A three-state model of the dipole moment μ_z of SbP, bounded by hand

SbP has a bond of 2.20 Å, with z pointing from Sb to P. Take the Coulomb Hamiltonian Ĥ of 8 electrons (30 more are frozen) in 7 orbitals: 8σ² 9σ² 4π⁴ of Hartree–Fock (RHF) in def2-TZVP (whose core potential replaces a further 28 electrons, not counted in the labels), and the span of their 3 most occupied MP2 natural virtuals. A is the dipole moment μ_z, Σqz over all charges q, about the centre of nuclear charge (in D).

Keep only the RHF determinant Φ and the normalized parts 4π² → 5π² of ĤΦ and 4π → 5π of AΦ. In that order, rounding defines a finite model. With rows separated by semicolons, the energy above Φ's, in 0.01 Eh, is
H = [0, 18, 0; 18, 58, 1; 0, 1, 36],
and A = −1.709 + 0.1B, with
B = [0, 0, 98; 0, 16, 117; 98, 117, 8].
Enclose ⟨B⟩ in the lowest eigenvector ψ of H, whose eigenvalue is E₀. Bounds are rounded outwards.

The bounds on s² and 2sΔ, and the second proof's energy U, are rounded up before they are used, and one s² is then shown with a digit less. Widths and the percentage come from the printed numbers.

Without its first row and column, H has Gershgorin discs that start at 58 − 1 = 57 and 36 − 1 = 35. By interlacing, its second eigenvalue is at least β = 35. The discs of B give −207 ≤ B ≤ 223. A trial vector with mean energy U and variance σ² is within an angle of ψ whose sine s obeys s² ≤ σ²/(σ² + (β − U)²). If B has mean b and variance Δ² in it, splitting ψ along and across it gives b − 2sΔ − s²(b + 207) ≤ ⟨B⟩ ≤ b + 2sΔ + s²(223 − b).

Φ itself has U = b = 0, σ² = 18² = 324 and Δ² = 98² = 9604. So s² ≤ 324/(324 + 35²) ≈ 0.210, 2sΔ ≤ 89.9, and ⟨B⟩ lies in [−134, 137].

First-order perturbation theory gives (1, −18/58, 0/36), and 20 times that rounds to v = (20, −6, 0). Then v·v = 436, Hv = (−108, 12, −6) and Bv = (0, −96, 1258), so U = −2232/436 ≈ −5.119266, σ² = 11844/436 − U² ≈ 0.95825, b = 576/436 ≈ 1.321 and Δ² = 1591780/436 − b² ≈ 3649. So s² ≤ 0.95825/(0.95825 + 40.119²) ≈ 0.00060, 2sΔ ≤ 2.95, and ⟨B⟩ lies in [−1.8, 4.5].

Correcting each entry but the first by its residual over H_ii − U gives (20, −6 + 18.7/63.1, 6/41.1), and 5 times that rounds to v = (100, −29, 1). Then v·v = 10842, Hv = (−522, 119, 7) and Bv = (98, −347, 6415), so U = −55644/10842 ≈ −5.132263, σ² = 286694/10842 − U² ≈ 0.10278, b = 26278/10842 ≈ 2.424 and Δ² = 41282238/10842 − b² ≈ 3802. So s² ≤ 0.10278/(0.10278 + 40.132²) ≈ 6.39×10⁻⁵, 2sΔ ≤ 0.986, and ⟨B⟩ lies in [1.4, 3.5].

Correcting each entry but the first by its residual over H_ii − U gives (100, −29 + 29.8/63.1, 1 − 12.1/41.1), and 5 times that rounds to v = (500, −143, 4). Then v·v = 270465, Hv = (−2574, 710, 1) and Bv = (392, −1820, 32301), so U = −1388526/270465 ≈ −5.13384726, σ² = 7129577/270465 − U² ≈ 0.0040545, b = 585464/270465 ≈ 2.165 and Δ² = 1046820665/270465 − b² ≈ 3866. So s² ≤ 0.0040545/(0.0040545 + 40.134²) ≈ 2.52×10⁻⁶, 2sΔ ≤ 0.198, and ⟨B⟩ lies in [1.96, 2.37].

A second proof needs no gap. If H + λB − L is positive, its mean in ψ gives λ⟨B⟩ ≥ L − E₀ ≥ L − U, with U = −5.13384 from the last v. Each L is just under the lowest eigenvalue of H + λB, found numerically, at the best of 12 round λ of each sign. For λ = 0.001 and L = −5.13199 that matrix is [5.13199, 18, 0.098; 18, 63.14799, 1.117; 0.098, 1.117, 41.13999]. Eliminating from the last row up, exactly but shown rounded, leaves [5.131757, 17.997339; 17.997339, 63.117662], and finally 5.131757 − 17.997339²/63.117662 ≈ 4×10⁻⁶. All pivots are positive, so ⟨B⟩ ≥ (−5.13199 + 5.13384)/0.001 = 1.85.

For λ = −0.001 and L = −5.13606 that matrix is [5.13606, 18, −0.098; 18, 63.12006, 0.883; −0.098, 0.883, 41.12806]. Eliminating from the last row up, exactly but shown rounded, leaves [5.135826, 18.002104; 18.002104, 63.101102], and finally 5.135826 − 18.002104²/63.101102 ≈ 9×10⁻⁶. All pivots are positive, so ⟨B⟩ ≤ (−5.13606 + 5.13384)/(−0.001) = 2.22.

The second proof's interval is 1.1 times narrower than the first proof's best. Together they put ⟨B⟩ in [1.96, 2.22], and this model's ⟨A⟩ in [−1.513, −1.487] D. Diagonalization (uncertified) gives E₀ = −5.13392, a second eigenvalue of 36.0 against β = 35, and ⟨B⟩ = 2.033, of whose size the width is 13%. With all ¹A₁ states of these orbitals, ⟨A⟩ would be −1.54; the bounds cover neither the truncation nor the rounding.